A correlation in the Ising antiferromagnet on the honeycomb lattice

The infinite honeycomb lattice has sites A and B in each cell (x,y). The bonds are A–B, A–B(−1,0), A–B(0,−1) and their translates, where a bare letter means cell 0. Each site has a spin + or −, and δᵢⱼ is 1 for equal spins and 0 otherwise. The Boltzmann weight has a factor (2/3)^δᵢⱼ for each bond. Up to a shift of the energy's zero, that is H = −ΣJσᵢσⱼ with βJ = −0.203. Bound ⟨δᵢⱼ⟩ on sites A and B(−1,0), averaged over the lattice's symmetries, in any periodic Gibbs state.

Bounds are rounded outwards (lower ones down, upper ones up), and the gaps between them come from the printed numbers.

Averaging over lattice symmetries and reversing all spins keeps a state Gibbs. In a Gibbs state any finite set of free sites has Boltzmann probabilities given its boundary (the Dobrushin–Lanford–Ruelle equations), but the boundary's distribution is unknown. So any quantity's average lies between its least and greatest conditional mean, and terms that average to zero by symmetry may be added to it first. The tables give these conditional means, with one boundary state for each distinct row of means, and in each ⟨X⟩ is the wanted average.

Let site 0 = A be free, with the boundary 1 = B, 2 = B(−1,0), 3 = B(0,−1). Take X = (δ₀₁ + δ₀₂ + δ₀₃)/3.
boundary | odds +:− | X
+++ | 8:27 | 8/35
++− | 2:3 | 7/15
X is least at +++, so ⟨X⟩ ≥ 8/35. X is greatest at ++−, so ⟨X⟩ ≤ 7/15.

Let sites 0 = B(−1,0) and 1 = A be free, with the boundary 2 = A(−1,0), 3 = A(−1,1), 4 = B, 5 = B(0,−1). Take X = δ₀₁ and Y = (δ₀₂ + δ₀₃ + δ₁₄ + δ₁₅)/4. By symmetry ⟨X⟩ = ⟨Y⟩.
boundary | odds ++:+−:−+:−− | X | Y | X + (4/9)(X − Y) | X − (5/16)(X − Y)
++++ | 16:54:54:81 | 97/205 | 14/41 | 0.532 | 1417/3280
+++− | 8:12:27:18 | 2/5 | 21/52 | 0.398 | 0.401
++−− | 24:16:81:24 | 48/145 | 8/29 | 16/45 | 0.314
+−+− | 2:3:3:2 | 2/5 | 1/2 | 16/45 | 0.431
X + (4/9)(X − Y) is least at ++−− and +−+−, so ⟨X⟩ ≥ 16/45. X − (5/16)(X − Y) is greatest at ++++, so ⟨X⟩ ≤ 1417/3280.

Let sites 0 = B(0,−1), 1 = A(1,−1) and 2 = A be free, with the boundary 3 = A(0,−1), 4 = B(1,−1), 5 = B(1,−2), 6 = B, 7 = B(−1,0). Take X = (δ₀₁ + δ₀₂)/2, Y = δ₀₃ and V = (δ₀₃ + δ₁₄ + δ₁₅ + δ₂₆ + δ₂₇)/5. By symmetry ⟨X⟩ = ⟨Y⟩ and ⟨X⟩ = ⟨V⟩.
boundary | X | Y | V | X + (X − Y) + (1/5)(X − V) | X + (4/9)(X − Y) − (1/8)(X − V)
+++++ | 218/515 | 49/103 | 0.350 | 0.386 | 0.391
++++− | 67/160 | 7/16 | 167/400 | 0.400 | 0.410
+++−− | 29/70 | 2/5 | 58/175 | 0.445 | 1477/3600
++−+− | 2/5 | 2/5 | 12/25 | 48/125 | 0.410
++−−− | 21/55 | 4/11 | 107/275 | 0.399 | 0.391
+−−−− | 128/365 | 24/73 | 536/1825 | 48/125 | 0.353
X + (X − Y) + (1/5)(X − V) is least at ++−+− and +−−−−, so ⟨X⟩ ≥ 48/125. X + (4/9)(X − Y) − (1/8)(X − V) is greatest at +++−−, so ⟨X⟩ ≤ 1477/3600.

Using every such identity gives a linear program for the boundary states' probabilities. Each row below adds one set of free sites, which replaces any that it contains. Gaps are relative to |⟨δᵢⱼ⟩ − 1/2|, the distance from random states, which is 0.100 at the last row's midpoint.
region added | unknowns | ⟨δᵢⱼ⟩ ≥ | ⟨δᵢⱼ⟩ ≤ | gap | time
each single site | 2 | 0.228 | 0.467 | 239% | <0.01 s
B(−1,0), A | 5 | 0.355 | 0.432 | 77% | <0.01 s
B(0,−1), A(1,−1), A | 10 | 0.384 | 0.411 | 27% | 0.01 s
A, B, A(1,0), A(0,1) | 10 | 0.384 | 0.408 | 24% | <0.01 s
B(0,−1), A(1,−1), A, B, A(1,0) | 30 | 0.391 | 0.404 | 13% | 0.04 s
B(0,−1), A(1,−1), B(1,−1), A, B, A(1,0) | 18 | 0.391 | 0.404 | 13% | 0.02 s
B(0,−1), A(1,−1), B(1,−1), A, B, A(1,0), A(0,1) | 36 | 0.3980 | 0.4012 | 3.2% | 0.08 s
B(1,−2), B(0,−1), A(1,−1), B(1,−1), A, B, A(1,0), A(0,1) | 44 | 0.3982 | 0.4010 | 2.8% | 0.1 s
B(0,−1), A(1,−1), B(1,−1), A, B, A(1,0), A(0,1), B(0,1), A(1,1) | 172 | 0.39928 | 0.40007 | 0.79% | 4 s
B(0,−1), A(1,−1), B(1,−1), A, B, A(1,0), B(1,0), A(0,1), B(0,1), A(1,1) | 88 | 0.39928 | 0.40007 | 0.79% | 2 s

In row 7, the range is [0.3850, 0.4056] from one region and its own symmetries alone, the same with identities between single sites and [0.3980, 0.4012] with those between pairs. The largest shifts, in total variation, that each neighbour alone can cause in a site's distribution sum to as much as 3×1/5 = 0.600, so Dobrushin's criterion proves the Gibbs state unique. With the weight (2/3)^(δᵢⱼ) changed to w^(δᵢⱼ), row 7 gives [0.1505, 0.2806] at w = 1/3, [0.3137, 0.3409] at w = 1/2, [0.4442, 0.4446] at w = 4/5 and [0.4666, 0.4667] at w = 7/8.